Temple's inequality by Wick ordering in two dimensions

(a) A particle in two dimensions has H = −∇² + V with V = x⁴/10 + x²y²/5 + y⁴ + x² (ħ²/2m = 1). E₀ is its lowest energy. Enclose E₀ from the mean and variance of H in a Gaussian.
(b) As in (a), with V = x⁴/10 + x²y²/4 + y⁴ + x².
(c) As in (a), with V = x⁴/10 + 2x²y² + y⁴ + x².

Bounds are rounded outwards (lower ones down, upper ones up), and energy variances are rounded up. Gaps and percentages come from the rounded numbers as printed.

(a) The ground state is unchanged by every reversal of coordinates that keeps V; let E₁ be the next such level. With V₀ = 16x²/9 + 16y²/9,
  V − V₀ = (1/10)(x² + y² − 35/9)² + (9/10)(y² − 5/9)² − 145/81
V₀'s first such excited state is the one that grows as x² times its Gaussian, at 4/3 + 4/3 + 8/3 + 8/3 = 8, so E₁ ≥ 8 − 145/81 > 31/5 = ρ. If E₁ ≥ ρ, then (H − E₀)(H − ρ) ≥ 0, so a state of mean energy η < ρ and variance σ² gives Temple's bounds η − σ²/(ρ − η) ≤ E₀ ≤ η.

If a Gaussian φ² gives x the variance α, the Wick powers :x²: = x² − α, :x³: = x³ − 3αx and :x⁴: = x⁴ − 6αx² + 3α² are orthogonal, with ⟨(:xⁿ:)²⟩ = n!αⁿ. Mixed powers are their products. In them, the constant term of Hφ/φ is η and the rest gives σ².

Take φ = e^(−x²/2 − y²), with variances (1/2, 1/4). Then
  Hφ/φ = x⁴/10 + x²y²/5 + y⁴ − 4y² + 3
    = (1/10):x⁴: + (1/5):x²y²: + :y⁴: + (7/20):x²: − (12/5):y²: + 183/80
  σ² = (1/10)²(3/2) + (1/5)²(1/16) + (3/32) + (7/20)²(1/2) + (12/5)²(1/8) ≤ 0.893
with 81% of that from :y²:. So η = 183/80 and E₀ ≥ 183/80 − 0.893/(31/5 − 183/80) > 2.059.

Take φ = e^(−5x²/8 − 3y²/4), with variances (2/5, 1/3). Then
  Hφ/φ = x⁴/10 + x²y²/5 + y⁴ − 9x²/16 − 9y²/4 + 11/4
    = (1/10):x⁴: + (1/5):x²y²: + :y⁴: − (307/1200):x²: − (17/100):y²: + 2183/1000
  σ² = (1/10)²(384/625) + (1/5)²(16/225) + (8/27) + (307/1200)²(8/25) + (17/100)²(2/9) ≤ 0.333
with 89% of that from :y⁴:. So η = 2183/1000 and E₀ ≥ 2183/1000 − 0.333/(31/5 − 2183/1000) > 2.100.

So 2.100 ≤ E₀ ≤ 2.183, a gap of 3.8% of the zero-point energy. Numerically (uncertified) E₀ ≈ 2.1570. On the same scale the lower bounds 2.059 and 2.100 miss it by 4.5% and 2.6%, and the upper bounds 2.288 and 2.183 by 6.1% and 1.2%.

(b) With V₀ = 16x²/9 + 16y²/9,
  V − V₀ = (1/10)(x² + 5y²/4 − 35/9)² + (27/32)(y² − 116/243)² − 3728/2187
V₀'s first such excited state is the one that grows as x² times its Gaussian, at 4/3 + 4/3 + 8/3 + 8/3 = 8, so E₁ ≥ 8 − 3728/2187 > 31/5 = ρ.

Take φ = e^(−x²/2 − y²), with variances (1/2, 1/4). Then
  Hφ/φ = x⁴/10 + x²y²/4 + y⁴ − 4y² + 3
    = (1/10):x⁴: + (1/4):x²y²: + :y⁴: + (29/80):x²: − (19/8):y²: + 367/160
  σ² = (1/10)²(3/2) + (1/4)²(1/16) + (3/32) + (29/80)²(1/2) + (19/8)²(1/8) ≤ 0.884
with 80% of that from :y²:. So η = 367/160 and E₀ ≥ 367/160 − 0.884/(31/5 − 367/160) > 2.067.

Take φ = e^(−5x²/8 − 3y²/4), with variances (2/5, 1/3). Then
  Hφ/φ = x⁴/10 + x²y²/4 + y⁴ − 9x²/16 − 9y²/4 + 11/4
    = (1/10):x⁴: + (1/4):x²y²: + :y⁴: − (287/1200):x²: − (3/20):y²: + 6569/3000
  σ² = (1/10)²(384/625) + (1/4)²(16/225) + (8/27) + (287/1200)²(8/25) + (3/20)²(2/9) ≤ 0.331
with 90% of that from :y⁴:. So η = 6569/3000 and E₀ ≥ 6569/3000 − 0.331/(31/5 − 6569/3000) > 2.107.

So 2.107 ≤ E₀ ≤ 2.190, a gap of 3.8% of the zero-point energy. Numerically (uncertified) E₀ ≈ 2.1645. On the same scale the lower bounds 2.067 and 2.107 miss it by 4.5% and 2.7%, and the upper bounds 2.294 and 2.190 by 6.0% and 1.2%.

(c) With V₀ = 16x²/9 + 16y²/9,
  V − V₀ = (1/10)(x² + 5y²/2 − 35/9)² + (3/8)(y² + 2/9)² + 3x²y²/2 − 124/81
V₀'s first such excited state is the one that grows as x² times its Gaussian, at 4/3 + 4/3 + 8/3 + 8/3 = 8, so E₁ ≥ 8 − 124/81 > 32/5 = ρ.

Take φ = e^(−x²/2 − y²), with variances (1/2, 1/4). Then
  Hφ/φ = x⁴/10 + 2x²y² + y⁴ − 4y² + 3
    = (1/10):x⁴: + 2:x²y²: + :y⁴: + (4/5):x²: − (3/2):y²: + 201/80
  σ² = (1/10)²(3/2) + 2²(1/16) + (3/32) + (4/5)²(1/2) + (3/2)²(1/8) ≤ 0.96
with 33% of that from :x²:. So η = 201/80 and E₀ ≥ 201/80 − 0.96/(32/5 − 201/80) = 56367/24880 > 2.265.

Take φ = e^(−2x²/3 − 5y²/6), with variances (3/8, 3/10). Then
  Hφ/φ = x⁴/10 + 2x²y² + y⁴ − 7x²/9 − 25y²/9 + 3
    = (1/10):x⁴: + 2:x²y²: + :y⁴: + (17/360):x²: − (41/180):y²: + 7719/3200
  σ² = (1/10)²(243/512) + 2²(81/1600) + (243/1250) + (17/360)²(9/32) + (41/180)²(9/50) ≤ 0.412
with 49% of that from :x²y²:. So η = 7719/3200 and E₀ ≥ 7719/3200 − 0.412/(32/5 − 7719/3200) > 2.308.

So 2.308 ≤ E₀ ≤ 2.413, a gap of 4.4% of the zero-point energy. Numerically (uncertified) E₀ ≈ 2.3846. On the same scale the lower bounds 2.265 and 2.308 miss it by 5.0% and 3.2%, and the upper bounds 2.513 and 2.413 by 5.4% and 1.2%.